Ground-state conditions that use the Hamiltonian: the π electrons of methyl vinyl ketone

Methyl vinyl ketone (C₄H₆O, SMILES C=CC(C)=O, with its heavy atoms numbered from the left). Bond lengths in Å: C1–C2 1.33; C3–O 1.21. We keep 4 electrons in 5 localized RHF/6-31G orbitals, and freeze the other 34. Filled in the mean field: 1 = π(C3–O), 2 = π(C1–C2). Empty: 3 = π*(C1–C2), 4 = π*(C3–O), 5 = outer p(O). Outer orbitals lie beyond the valence shells.

H = Σ h_pq E_pq + ½ Σ (pq|rs)(E_pq E_rs − δ_qr E_ps), where E_pq = a_p†a_q + b_p†b_q, and a and b annihilate up and down electrons. Our bounds are for this finite model, defined by these rounded integrals, with h_pq = h_qp, (pq|rs) = (qp|rs) = (rs|pq) and all others zero. Repulsion integrals under 10 were replaced by their mean field. All energies are in millihartree.
h11 = −1533, h22 = −1302, h33 = −978, h44 = −1114, h55 = −152, h12 = −58, h13 = −14, h14 = 36, h15 = 129, h23 = 65, h24 = −31, h34 = 69, h35 = −22, h45 = −5
(11|11) = 577, (11|22) = 225, (11|33) = 216, (11|44) = 511, (11|55) = 534, (22|22) = 439, (22|33) = 455, (22|44) = 261, (22|55) = 202, (33|33) = 502, (33|44) = 249, (33|55) = 195, (44|44) = 552, (44|55) = 443, (55|55) = 546
(14|14) = 153, (15|15) = 95, (23|23) = 134, (24|24) = 19, (45|45) = 72
(11|12) = 12, (11|13) = 34, (11|14) = −102, (11|15) = −108, (11|23) = −24, (11|24) = 43, (11|34) = −13, (11|35) = −13, (11|45) = 88, (22|12) = −10, (22|13) = −17, (22|14) = 33, (22|15) = −11, (22|23) = −17, (22|24) = −36, (22|34) = 18, (22|45) = −10, (33|12) = −15, (33|13) = −22, (33|14) = 28, (33|15) = −11, (33|23) = 11, (33|24) = −42, (33|34) = 16, (44|12) = 26, (44|13) = 24, (44|14) = 12, (44|15) = −96, (44|23) = −45, (44|24) = 51, (44|35) = −11, (44|45) = 30, (55|13) = 33, (55|14) = −136, (55|15) = −96, (55|23) = −17, (55|24) = 32, (55|34) = −16, (55|35) = −12, (55|45) = 99
(12|14) = 18, (12|23) = −13, (13|14) = −14, (13|15) = −10, (13|23) = −12, (13|45) = 10, (14|15) = 54, (14|23) = −14, (14|34) = 15, (14|45) = −86, (15|24) = −10, (15|35) = 10, (15|45) = −64, (23|34) = −26

We want to raise a lower bound on the energy E of the lowest singlet by using that it is an eigenstate, and not just any state. The variational 2-RDM (two-electron reduced density matrix) lower bound, or bootstrap, is a semidefinite program. Its unknowns are the one- and two-body moments (expectation values), and it minimizes ⟨H⟩ under conditions that the true state meets. The moments that it finds, the minimizer, need not be those of any state. They can be taken real, and averaged over spin rotations. They obey the sum rules ⟨N⟩ = 4, ⟨E_pq N⟩ = 4⟨E_pq⟩ and ⟨S²⟩ = 0, with ⟨b_p†a_q S₊⟩ = 0 since S₊ = Σ a_p†b_p annihilates a singlet. The usual conditions are ⟨O†O⟩ ≥ 0 for every O that removes two electrons (the P condition), adds two (Q) or moves one (G), and each splits into a singlet and a triplet block by the spin of O. We first tried the removal, attachment and spin-flip conditions below on top of P, Q and G, with thresholds just under the exact ones, but together they closed under 1% of the gap. So, to give them more to do, we start with P alone. At each step we try further conditions, going on to larger ones, up to a limit, if none gains much. We shortlist them by their results, and from that list keep the cheapest that gains at least nine tenths as much as the best.

For orbital 1, say, α1 = a1†a1, β1 = b1†b1, α1′ = 1 − α1, n1 = E11, m1 = 2 − n1, S1 is its spin, and z1, s1 and d1 project on zero, single and double occupation. A configuration lists the number of electrons in each orbital. The upper bound comes from a trial state, here the lowest singlet eigenvector, at −3816.502. Its main configurations, with their weights rounded down, are 22000 92.0%, 20200 3.7%, 02020 2.8%, 12010 0.22%, 02110 0.19%, 11200 0.17%. Numbers are computed in floating point unless they are called proved. Proved bounds are rounded outwards. Unproved energies and gains can be off by 1 in their last digit, as we round them so that they add up. Working uses the printed numbers, an expectation value given without working uses the unrounded moments, and a 0 may be a small number rounded.

If O takes the state into sectors whose energies are all at least E + Δ, then ⟨O†[H, O]⟩ ≥ Δ⟨O†O⟩. With O a combination of single annihilators (removal) or creators (attachment), this is a matrix condition on the two-body moments, as in the extended Koopmans theorem. For spin flips, O is a combination of the a_p†b_q, and we add the same inequality for O†, which cancels the three-body terms.

We need proved thresholds Δ. The trial state proves E ≤ −3816.501, and P, Q and G prove these bounds on the neighbouring sectors, all rounded outwards.
Removing an electron gives a doublet, at least −3419.982. So removal energies are at least −3419.982 − (−3816.501) ≥ 396.
Adding an electron gives a doublet, at least −3663.094. So attachment energies are at least −3663.094 − (−3816.501) ≥ 153.
Flipping a spin gives a triplet, at least −3660.665. So spin-flip energies are at least −3660.665 − (−3816.501) ≥ 155.

Step 1. P alone gives −4434.610, which leaves a gap of 618.108. We show a few of the moments, rounded, in units of 10⁻³. We mostly pick ones that differ a lot from the trial state's, or that a test below depends on.
moment | meaning | trial state | minimizer
z1 | π(C3–O) empty | 34 | −864
z2 | π(C1–C2) empty | 40 | −973
S1·S2 | spin correlation of π(C3–O) and π(C1–C2) | −1 | −1381
S2·S4 | spin correlation of π(C1–C2) and π*(C3–O) | −1 | −80
E41 | an electron from π(C3–O) to π*(C3–O) | 55 | −439
E42 | an electron from π(C1–C2) to π*(C3–O) | −33 | −209
E41m1 | an electron from π(C3–O) to π*(C3–O), times holes in π(C3–O) | −12 | −459
Against the trial state, the minimizer changes the terms of H that move no electrons by −522.67. Among the others, it saves most on moving an electron from π(C3–O) to π*(C3–O) (−119.96), then an electron from π(C1–C2) to π*(C3–O) (−38.10).

The largest Δ at which each condition holds in the trial state is 406 for removal, 179 for attachment and 171 for spin flips, and in the minimizer 661, 86 and 4. That leaves out the eigenvectors of the right-hand side's matrix with eigenvalues under 0.0001.

At each step we search separately for broken removal, attachment and spin-flip inequalities, and reserve up to two numbered tests for them in this step, and up to one in each later step, even if other kinds of test promise more. To find the other numbered tests, we scan thousands of simple inequalities at the minimizer, and pick a few that it breaks, favouring short ones with a large estimated gain.

(1) This tests the energy of adding an electron to π(C3–O), π*(C1–C2) and π*(C3–O), with O = a1† − 2 a3† + 2 a4†. We write out the commutator's largest terms, with the moments as plain numbers, and add the others last.
⟨O†[H, O]⟩ = ⟨1210 + 1010 E41m1 − 2766 m1 − 156 m1m2 − 305 z1 + 584.5 E41m2 + 1749 n4 + …⟩ = 1210 + 1010(−0.4587) − 2766(0.1284) − 156(1.8507) − 305(−0.8645) + 584.5(0.4442) + 1749(0.1308) + 110.99 ≈ 965.92
⟨O†O⟩ = ⟨8 + ½ m1 − 2 n3 − 2 n4 + 2 E31 − 2 E41 + 4 E43⟩ = 8.8018
With Δ = 153, ⟨O†[H, O]⟩ − Δ⟨O†O⟩ = 965.92 − 153(8.8018) ≈ −380.76, which is impossible. The trial state gives 295.16. Mixing in 380.76/675.92 ≈ 56% of the trial state would repair it, so alone it can close at most that much of the gap.

(2) This tests the energy of flipping a spin in π(C1–C2), with O = a2†b2.
⟨[O†, [H, O]]⟩ = ⟨−36 E42m2 + 43 E42m1 + (104/3) E32E21 + (152/3) S2·S4 − 18 E41E12 + 14 E41E32 + (1072/3) S2·S3 + …⟩ = −36(−0.1929) + 43(0.1522) + (104/3)(0.1538) + (152/3)(−0.0803) − 18(−0.1762) + 14(0.2192) + (1072/3)(−0.0084) + 3.94 ≈ 21.93
⟨O†O + OO†⟩ = ⟨m2 − 2 z2⟩ = 1.9717
With Δ = 155, ⟨[O†, [H, O]]⟩ − Δ⟨O†O + OO†⟩ = 21.93 − 155(1.9717) ≈ −283.68, which is impossible. The trial state gives 1.91.

(3) This tests a diagonal element of Q on π(C3–O), with u = a1†b1†.
⟨u†u⟩ = ⟨α1′β1′⟩ = −864, which is impossible. The trial state gives 34.

Erdahl's T1 condition is ⟨O†O + OO†⟩ ≥ 0 for any sum O of products of three annihilators. The three-body terms cancel. T2 is like T1, but for products of a creator followed by two annihilators. T2′ extends T2 by letting each of its two squares add its own single annihilators, on any of the same orbitals, to O. Three sets in braces give the orbitals for each of O's three factors.
A condition's cost is its number of Lagrange multipliers: one for an equation or inequality, and r(r + 1)/2 for each spin block with r rows, which makes 1000 for P, Q and G. Its least eigenvalue is that of its matrix at the current minimizer, in the moments' units, with a row for each distinct product of operators. Its gain is the rise in the bound when we add it and solve again.
To search for good orbitals for a type of condition, we estimate the gains of many choices, solve with up to three of the most promising, and list the best. Other candidates may just take the orbitals of a numbered test. In all we solve with 16 conditions, and list 12.
condition | cost | least eigenvalue | gain
(3) alone | 1 | – | 282.552
(1) alone | 1 | – | 23.191
(2) alone | 1 | – | 304.761
removal energies ≥ 396 | 15 | – | 0.000
attachment energies ≥ 153 | 15 | – | 45.247
triplet Q | 55 | 0 | 0.000
T1 on {1}{1,3}{1,2,4,5} | 61 | −988 | 567.753
T2′ on {1}†{2}{1,2,3} | 69 | −1843 | 499.001
singlet Q | 120 | −997 | 596.948
triplet G | 325 | −999 | 569.620
spin-flip energies ≥ 155 | 325 | – | 551.612
singlet G | 325 | −1997 | 612.409
We keep T1 on {1}{1,3}{1,2,4,5}, and the gap falls to 50.355.

Step 2.
moment | meaning | trial state | minimizer
m2 | holes in π(C1–C2) | 84 | 205
n3 | electrons in π*(C1–C2) | 86 | 214
z2 | π(C1–C2) empty | 40 | 104
E21² | a pair from π(C3–O) to π(C1–C2) | 9 | 1432
E41² | a pair from π(C3–O) to π*(C3–O) | −339 | −502

(4) This tests the energy of flipping a spin in π(C3–O) and π(C1–C2), with O = a1†b2 − a2†b1.
⟨[O†, [H, O]]⟩ = ⟨−566 E21² − 172 E41² − 172 E42² − 134 E32² + 172 m2n3 − 134 E31² + 183 m1n4 + …⟩ = −566(1.4315) − 172(−0.5017) − 172(−0.4378) − 134(−0.5244) + 172(0.3677) − 134(−0.4384) + 183(0.2508) + 15.54 ≈ −394.94
⟨O†O + OO†⟩ = ⟨m1 + m2 − m1m2 + (4/3) S1·S2 + 2 E21²⟩ = 3.1448
With Δ = 155, ⟨[O†, [H, O]]⟩ − Δ⟨O†O + OO†⟩ = −394.94 − 155(3.1448) ≈ −882.38, which is impossible. The trial state gives 122.39.

(5) An orbital that is empty or doubly occupied acts as a spin ½ (Anderson's pseudospin), which adding a pair flips. W = ¼[(n1 − 1)(n2 − 1) + (E12² + E21²)] is a product of the pseudospins of π(C3–O) and π(C1–C2). It is ¼ or −¾ if neither is singly occupied, and otherwise 0. So W ≤ ¼(1 − s1).
⟨¼(1 − s1) − W⟩ = ⟨¼ m2 + ½ z1 − ¼ m1m2 − ½ E21²⟩ = ¼(205) + ½(54) − ¼(57) − ½(1432) = −652, which is impossible. The trial state gives 32.

We can ask that a few orbitals have a positive reduced density matrix, with only the electron numbers and spins that the other orbitals can complete. Its higher moments are new unknowns, shared with any other condition on those orbitals. The stability condition is ⟨[O†, [H, O]]⟩ ≥ 0 for every combination O of the E_pq, which keeps N and S and so can't lower the energy. A density matrix has a row for each allowed state. Higher moments are chosen to make the least eigenvalue as large as possible, even where kept conditions share them.
We solve with 16 conditions, and list 12. From a long list like this one we also drop some at random, but never the best of all.
condition | cost | least eigenvalue | gain
(5) alone | 1 | – | 6.079
(4) alone | 1 | – | 4.860
removal energies ≥ 396 | 15 | – | 0.002
density matrix of {1,2} | 15 | −334 | 11.547
attachment energies ≥ 153 | 15 | – | 0.000
triplet Q | 55 | 0.22 | 0.000
T1 on {1,3}{2,3}{2,3,4} | 101 | −159 | 27.409
singlet Q | 120 | −680 | 38.638
singlet G | 325 | −636 | 46.426
triplet G | 325 | −689 | 39.290
spin-flip energies ≥ 155 | 325 | – | 15.276
stability condition | 325 | – | 2.540
The last addition has cut the gain of attachment energies ≥ 153 from 45.247 to 0.000. We keep singlet G, and the gap falls to 3.929.

Step 3. The unit is now 10⁻⁴.
moment | meaning | trial state | minimizer
d4 | π*(C3–O) doubly occupied | 302 | 355
m1m2 | holes in π(C3–O) times holes in π(C1–C2) | 76 | 402
m2n4 | holes in π(C1–C2) times electrons in π*(C3–O) | 83 | 459
S1·S4 | spin correlation of π(C3–O) and π*(C3–O) | −19 | −72
E41² | a pair from π(C3–O) to π*(C3–O) | −3391 | −3577
With K = n3 + n4 + n5 electrons excited, ⟨K(K − 1)⟩/⟨K⟩ would be 1 for double excitations alone. It is 1.04 in the trial state and 1.35 in the minimizer, whose excitations come in larger bunches.

(6) This tests the energy of flipping a spin in π(C3–O) and π(C1–C2), with O = 2 a1†b1 + a2†b2.
⟨[O†, [H, O]]⟩ = ⟨1632 S1·S4 − 408 E41m1 − 576 E51E14 + 288 E54m1 − (224/3) E43m1 + (448/3) E41E13 + 344 E41E45 + …⟩ = 1632(−0.0072) − 408(−0.02) − 576(0.0091) + 288(0.0171) − (224/3)(−0.0318) + (448/3)(−0.0133) + 344(0.0053) + 6.38 ≈ 4.68
⟨O†O + OO†⟩ = ⟨4 m1 + m2 − 8 z1 − 2 z2 + (16/3) S1·S2⟩ = 0.0524
With Δ = 155, ⟨[O†, [H, O]]⟩ − Δ⟨O†O + OO†⟩ = 4.68 − 155(0.0524) ≈ −3.44, which is impossible. The trial state gives 6.33. So alone it can close at most 3.44/9.77 ≈ 35% of the gap.

(7) The spin of π(C3–O) can couple to π*(C3–O) only while that holds one electron, and S1·S4 is −¾ in a singlet and ¼ in a triplet. So S1·S4 ≥ −¾ s4.
⟨¾ s4 + S1·S4⟩ = ¾(18) + (−72) = −58.5, which is impossible. The trial state gives 40.

We solve with 12 conditions, and list 10.
condition | cost | least eigenvalue | gain
(6) alone | 1 | – | 0.060
removal energies ≥ 396 | 15 | – | 0.000
attachment energies ≥ 153 | 15 | – | 0.000
(7) for every choice of orbitals | 20 | – | 0.275
triplet Q | 55 | 3.6 | 0.000
T1 on {2}{1,3,4}{1,2,3,4} | 84 | −161 | 1.949
T2′ on {1,2,4}†{1}{4} | 84 | −77 | 0.743
singlet Q | 120 | −321 | 2.333
spin-flip energies ≥ 155 | 325 | – | 0.607
triplet G | 325 | −191 | 2.680
We keep triplet G, and the gap falls to 1.249.

Step 4.
moment | meaning | trial state | minimizer
m1m2 | holes in π(C3–O) times holes in π(C1–C2) | 76 | 176
S1·S2 | spin correlation of π(C3–O) and π(C1–C2) | −12 | −37
E41² | a pair from π(C3–O) to π*(C3–O) | −3391 | −3423
E42² | a pair from π(C1–C2) to π*(C3–O) | −238 | −853
E21E31 | electrons from π(C3–O) to π(C1–C2) and from π(C3–O) to π*(C1–C2) | 13 | 128
Against the trial state, the minimizer changes the terms of H that move no electrons by +2.12. Among the others, it saves most on moving a pair from π(C1–C2) to π*(C3–O) (−1.17), then a pair from π(C3–O) to π*(C3–O) (−0.49).

(8) This tests the amplitude for moving two electrons from π(C3–O) to π(C1–C2) and π*(C1–C2) with the T2 operators u = b1†a2a3 and v = b2†a1a2, writing (u,v) for ⟨u†v + vu†⟩.
(u,u) = ⟨β1′α2α3 + β1α2′α3′⟩ = ⟨α2′ − β1′α2′ + β1′α3 − α2′α3⟩ = 436 − 56 + 48 − 418 = 10
(v,v) = ⟨α1α2β2′ + α1′α2′β2⟩ = ⟨β2′ + α1′α2′ − α1′β2′ − α2′β2′⟩ = 436 + 32 − 56 − 403 = 9
(u,v) = ⟨a3†b2†b1a1⟩ = 64
For O = u − v, (O,O) = 10 + 9 − 2(64) = −109, which is impossible. The trial state gives 18.7. So alone it can close at most 109/127.7 ≈ 85% of the gap.

Braces limit O to some orbitals.
We solve with 16 conditions, and list 12.
condition | cost | least eigenvalue | gain
(8) alone | 1 | – | 0.047
removal energies ≥ 396 | 15 | – | 0.000
attachment energies ≥ 153 | 15 | – | 0.000
T1 on {2,3,4} | 37 | −27 | 0.327
triplet Q | 55 | 5.8 | 0.000
(8) for every choice of orbitals | 60 | – | 0.049
T2′ on {1,2}†{2}{2,3} | 81 | −12 | 0.010
singlet Q | 120 | −104 | 0.329
T1 on {1,2}{1,4}{2,3,4} | 130 | −79 | 0.200
T1 on {1,2,3,4} | 220 | −101 | 0.874
T2′ on {1,3,4}†{3}{2,4} | 231 | −9.7 | 0.062
spin-flip energies ≥ 155 | 325 | – | 0.000
We keep T1 on {1,2,3,4}, and the gap falls to 0.375.

Step 5.
moment | meaning | trial state | minimizer
d5 | outer p(O) doubly occupied | 7 | 8
m2n5 | holes in π(C1–C2) times electrons in outer p(O) | 5 | 19
n3n4 | electrons in π*(C1–C2) times electrons in π*(C3–O) | 81 | 67
E53 | an electron from π*(C1–C2) to outer p(O) | 3 | 14
E51² | a pair from π(C3–O) to outer p(O) | −521 | −544

(9) This tests the amplitude for moving an electron from π*(C3–O) to outer p(O) with the T2 operators u = b5†a1a5, v = b4†a1a5 and w = b5†a1a3.
(u,u) = ⟨α1α5β5′ + α1′α5′β5⟩ = ⟨α5 − α1′α5 + α1′β5 − α5β5⟩ = 19 − 19 + 16 − 8 = 8
(v,v) = ⟨α1β4′α5 + α1′β4α5′⟩ = ⟨α5 + α1′β4 − α1′α5 − β4α5⟩ = 19 + 321 − 19 − 8 = 313
(w,w) = ⟨α1α3β5′ + α1′α3′β5⟩ = ⟨α3 − α1′α3 + α1′β5 − α3β5⟩ = 436 − 35 + 16 − 4 = 413
(u,v) = ⟨b5†b4α1′ − b5†b4α5⟩ = 56 − 7 = 49
(u,w) = ⟨a5†a3 − a5†a3α1′ − a5†a3β5⟩ = 7 − (−10) − (−2) = 19
(v,w) = ⟨−a5†b5†b4a3⟩ = 8
For O = 20u − 3v − w, (O,O) = 400(8) + 9(313) + 413 − 120(49) − 40(19) + 6(8) = −162, which is impossible. The trial state gives 147. So alone it can close at most 162/309 ≈ 52% of the gap.

Doublet or quartet limits O to that spin.
We solve with 15 conditions, and list 11.
condition | cost | least eigenvalue | gain
(9) alone | 1 | – | 0.008
removal energies ≥ 396 | 15 | – | 0.000
attachment energies ≥ 153 | 15 | – | 0.000
triplet Q | 55 | 2.5 | 0.000
(9) for every choice of orbitals | 120 | – | 0.008
singlet Q | 120 | −4.2 | 0.023
T1 on {1,3,4,5} | 220 | −2.7 | 0.046
spin-flip energies ≥ 155 | 325 | – | 0.000
quartet T2 on {1,2,3,4,5}†{1,3,4}{2,3,4} | 465 | −4.0 | 0.188
T1 on {1,4}{1,3,4,5}{2,3,4,5} | 510 | −4.1 | 0.133
T2′ on {1,4,5}†{1,4}{3,5} | 606 | −0.58 | 0.017
We keep quartet T2 on {1,2,3,4,5}†{1,3,4}{2,3,4}, and the gap falls to 0.187.

How much does the threshold matter? The least spin-flip energy, from the sectors' lowest eigenvalues, is 167.9. We impose the spin-flip condition with several thresholds, valid or not.
Δ | bound at the start | with our other additions
55 | −3969.919 | −3816.689
155 | −3882.998 | −3816.689
176 | −3874.566 | −3816.147
201 | −3844.345 | over 100 above the trial state
271 | over 100 above the trial state | over 100 above the trial state
From Δ = 176 on, a result lies above the trial state's −3816.502. So a threshold that is only guessed can give a false bound.

Our five additions cost 1396. Leaving out each addition in turn would lose 0.000, 0.226, 0.092, 0.021 and 0.188. So T1 on {1}{1,3}{1,2,4,5} could now be dropped. For comparison, P, Q and G leave 0.937 alone, or 0.001 with all of T2′.

For the conditions that we kept, the Lagrange multipliers write H as a constant plus terms with nonnegative expectation values (a sum-of-squares certificate, too long to print). Rounding them and the trial state, checking in exact arithmetic and rounding the result outwards proves −3816.689 ≤ E ≤ −3816.501.
Evaluating the certificate in the trial state shows where the remaining gap is, rounded so as to add up: 0.028 in P, 0.048 in singlet G, 0.030 in triplet G, 0.012 in T1 on {1,2,3,4} and 0.069 in quartet T2 on {1,2,3,4,5}†{1,3,4}{2,3,4}. The other condition has under 0.001.